A sum of squares for five Pauli strings on five qubits

Each site has a spin ½ with Pauli matrices X, Y, Z, and a string is a product of these. Enclose the lowest eigenvalue E₀ of
  (a) H = Z₃ − Z₁Y₄ − 4X₃Z₄ + X₁Y₃X₄ − 3X₂Y₃Z₅
  (b) H = −2Z₃ − Z₁Y₄ + 2X₃Z₄ + X₁Y₃X₄ − 2X₂Y₃Z₅
  (c) H = −Z₃ − Z₁Y₄ − X₃Z₄ − X₁Y₃X₄ − X₂Y₃Z₅

Bounds are rounded outwards (lower ones down, upper ones up). Unless stated otherwise, percentages come from the rounded numbers as printed.

(a) Giving each term its own lowest eigenvalue, E₀ ≥ −10. The aim is to write the energy as a constant plus squares A†A, whose means cannot be negative. In A†A, two strings with real coefficients leave a cross term only if they commute, and a relative factor i reverses that. Take
  A₁ = Z₁Y₄ + 6X₁Y₃X₄ + iX₁X₃X₄ + 4X₁Z₃Y₄ − 3X₁X₂X₄Z₅
    A₁†A₁ = 63 + 12Y₁Y₃Z₄ − 6Y₁X₂Z₄Z₅ + 12Z₃ − 48X₃Z₄ − 36X₂Y₃Z₅
  A₂ = Z₁ − Y₄ + iY₁Y₃X₄ + iX₁Y₃Z₄
    A₂†A₂ = 4 − 4Z₁Y₄ + 4X₁Y₃X₄ − 4Y₁Y₃Z₄
Let W = A₁†A₁ + 3A₂†A₂, and compare it with the energy term by term:
operator | coefficient in W | in 12H
Z₃ | 12 | 12
Z₁Y₄ | 3·(−4) = −12 | −12
X₃Z₄ | −48 | −48
X₁Y₃X₄ | 3·4 = 12 | 12
X₂Y₃Z₅ | −36 | −36
Y₁Y₃Z₄ | 12 + 3·(−4) = 0 | 0
Y₁X₂Z₄Z₅ | −6 | 0
1 | 63 + 3·4 = 75 | 0
So 12H = W − 75 + 6Y₁X₂Z₄Z₅. As ⟨W⟩ ≥ 0 and no string's mean exceeds 1 in size, E₀ ≥ (−75 − 6)/12 = −27/4 = −6.75.

For an upper bound, take these blocks side by side (unnormalized, with Z = 1 on ↑):
  (4 + 4i)|↑↑↑⟩ − 6|↑↑↓⟩ + 7|↑↓↑⟩ + (5 + 5i)|↑↓↓⟩ + (−4 + 4i)|↓↑↑⟩ + 6i|↓↑↓⟩ + 7i|↓↓↑⟩ + (5 − 5i)|↓↓↓⟩ on sites 1, 3 and 4, with ⟨Y₃⟩ = −116/167, ⟨Z₃⟩ = −31/167, ⟨Z₁Y₄⟩ = 118/167, ⟨X₃Z₄⟩ = 116/167, ⟨X₁Y₃X₄⟩ = −164/167
  |↑↑⟩ − |↓↑⟩ on sites 2 and 5, with ⟨X₂Z₅⟩ = −1
A term's mean is the product of its parts' means in the blocks. This gives ⟨H⟩ = −31/167 − 118/167 − 4·(116/167) − 164/167 − 3·(−1)·(−116/167) = −1125/167 ≤ −6.7365.

Hence −6.75 ≤ E₀ ≤ −6.7365, a gap of 0.20% of the trial energy's depth below the spectrum's mean (at 0). Numerically (uncertified) E₀ ≈ −6.7446, so the upper bound has 60% of the slack. Of the unrounded lower bound's slack in the ground state, in shares rounded to add up, the squares in turn hold 100%, 0%, and the leftover terms 0%.

(b) Term by term, E₀ ≥ −8. Take
  A₁ = Z₁Y₄ + 4X₁Y₃X₄ − 2iX₁X₃X₄ − 2X₁Z₃Y₄ − 2X₁X₂X₄Z₅
    A₁†A₁ = 29 + 8Y₁Y₃Z₄ − 4Y₁X₂Z₄Z₅ − 16Z₃ + 16X₃Z₄ − 16X₂Y₃Z₅
  A₂ = Z₁ − Y₄ + iY₁Y₃X₄ + iX₁Y₃Z₄
    A₂†A₂ = 4 − 4Z₁Y₄ + 4X₁Y₃X₄ − 4Y₁Y₃Z₄
Let W = A₁†A₁ + 2A₂†A₂:
operator | in W | in 8H
Z₃ | −16 | −16
Z₁Y₄ | 2·(−4) = −8 | −8
X₃Z₄ | 16 | 16
X₁Y₃X₄ | 2·4 = 8 | 8
X₂Y₃Z₅ | −16 | −16
Y₁Y₃Z₄ | 8 + 2·(−4) = 0 | 0
Y₁X₂Z₄Z₅ | −4 | 0
1 | 29 + 2·4 = 37 | 0
So 8H = W − 37 + 4Y₁X₂Z₄Z₅. Thus E₀ ≥ (−37 − 4)/8 = −41/8 = −5.125.

For an upper bound, start from the uniform mixture with X₁Y₃X₄ = −1, Z₁Y₄ = X₂Y₃Z₅ = 1. With c = cos θ and s = sin θ, U = exp(iθG/2) has U†PU = cP + i·sPG if P anticommutes with G. Apply U in turn for
  G = X₂X₃Z₅, c₁ = 4/5, s₁ = −3/5
  G = Z₁X₃X₄, c₂ = 15/17, s₂ = 8/17
Only products of the fixed strings have nonzero means in the starting state, so ⟨Z₃⟩ = −s₁c₂ = 9/17, ⟨Z₁Y₄⟩ = c₂ = 15/17, ⟨X₃Z₄⟩ = −s₂ = −8/17, ⟨X₁Y₃X₄⟩ = −c₁ = −4/5, ⟨X₂Y₃Z₅⟩ = c₁c₂ = 12/17. This gives ⟨H⟩ = −2·(9/17) − 15/17 + 2·(−8/17) − 4/5 − 2·(12/17) = −433/85 ≤ −5.0941.

Hence −5.125 ≤ E₀ ≤ −5.0941, a gap of 0.61% of the trial energy's depth below the spectrum's mean (at 0). Numerically E₀ ≈ −5.1231, so the upper bound has 94% of the slack. The squares hold 100%, 0%, and the leftover terms 0%.

(c) Term by term, E₀ ≥ −5. Take
  A₁ = 2Z₁Y₄ − 5X₁Y₃X₄ + 2iX₁X₃X₄ − 2X₁Z₃Y₄ + 2X₁X₂X₄Z₅
    A₁†A₁ = 41 − 20Y₁Y₃Z₄ + 8Y₁X₂Z₄Z₅ − 20Z₃ − 20X₃Z₄ − 20X₂Y₃Z₅
  A₂ = Z₁ − Y₄ − iY₁Y₃X₄ − iX₁Y₃Z₄
    A₂†A₂ = 4 − 4Z₁Y₄ − 4X₁Y₃X₄ + 4Y₁Y₃Z₄
Let W = A₁†A₁ + 5A₂†A₂:
operator | in W | in 20H
Z₃ | −20 | −20
Z₁Y₄ | 5·(−4) = −20 | −20
X₃Z₄ | −20 | −20
X₁Y₃X₄ | 5·(−4) = −20 | −20
X₂Y₃Z₅ | −20 | −20
Y₁Y₃Z₄ | −20 + 5·4 = 0 | 0
Y₁X₂Z₄Z₅ | 8 | 0
1 | 41 + 5·4 = 61 | 0
So 20H = W − 61 − 8Y₁X₂Z₄Z₅. Thus E₀ ≥ (−61 − 8)/20 = −3.45.

For an upper bound, start from the uniform mixture with X₁Y₃X₄ = Z₁Y₄ = X₂Y₃Z₅ = 1. Apply U in turn for
  G = X₂X₃Z₅, c₁ = 15/17, s₁ = −8/17
  G = Z₁X₃X₄, c₂ = 12/13, s₂ = −5/13
Then ⟨Z₃⟩ = −s₁c₂ = 96/221, ⟨Z₁Y₄⟩ = c₂ = 12/13, ⟨X₃Z₄⟩ = −s₂ = 5/13, ⟨X₁Y₃X₄⟩ = c₁ = 15/17, ⟨X₂Y₃Z₅⟩ = c₁c₂ = 180/221. This gives ⟨H⟩ = −96/221 − 12/13 − 5/13 − 15/17 − 180/221 = −760/221 ≤ −3.4389.

Hence −3.45 ≤ E₀ ≤ −3.4389, a gap of 0.32% of the trial energy's depth below the spectrum's mean (at 0). Numerically E₀ ≈ −3.4495, so the upper bound has 95% of the slack. The squares hold 100%, 0%, and the leftover terms 0%.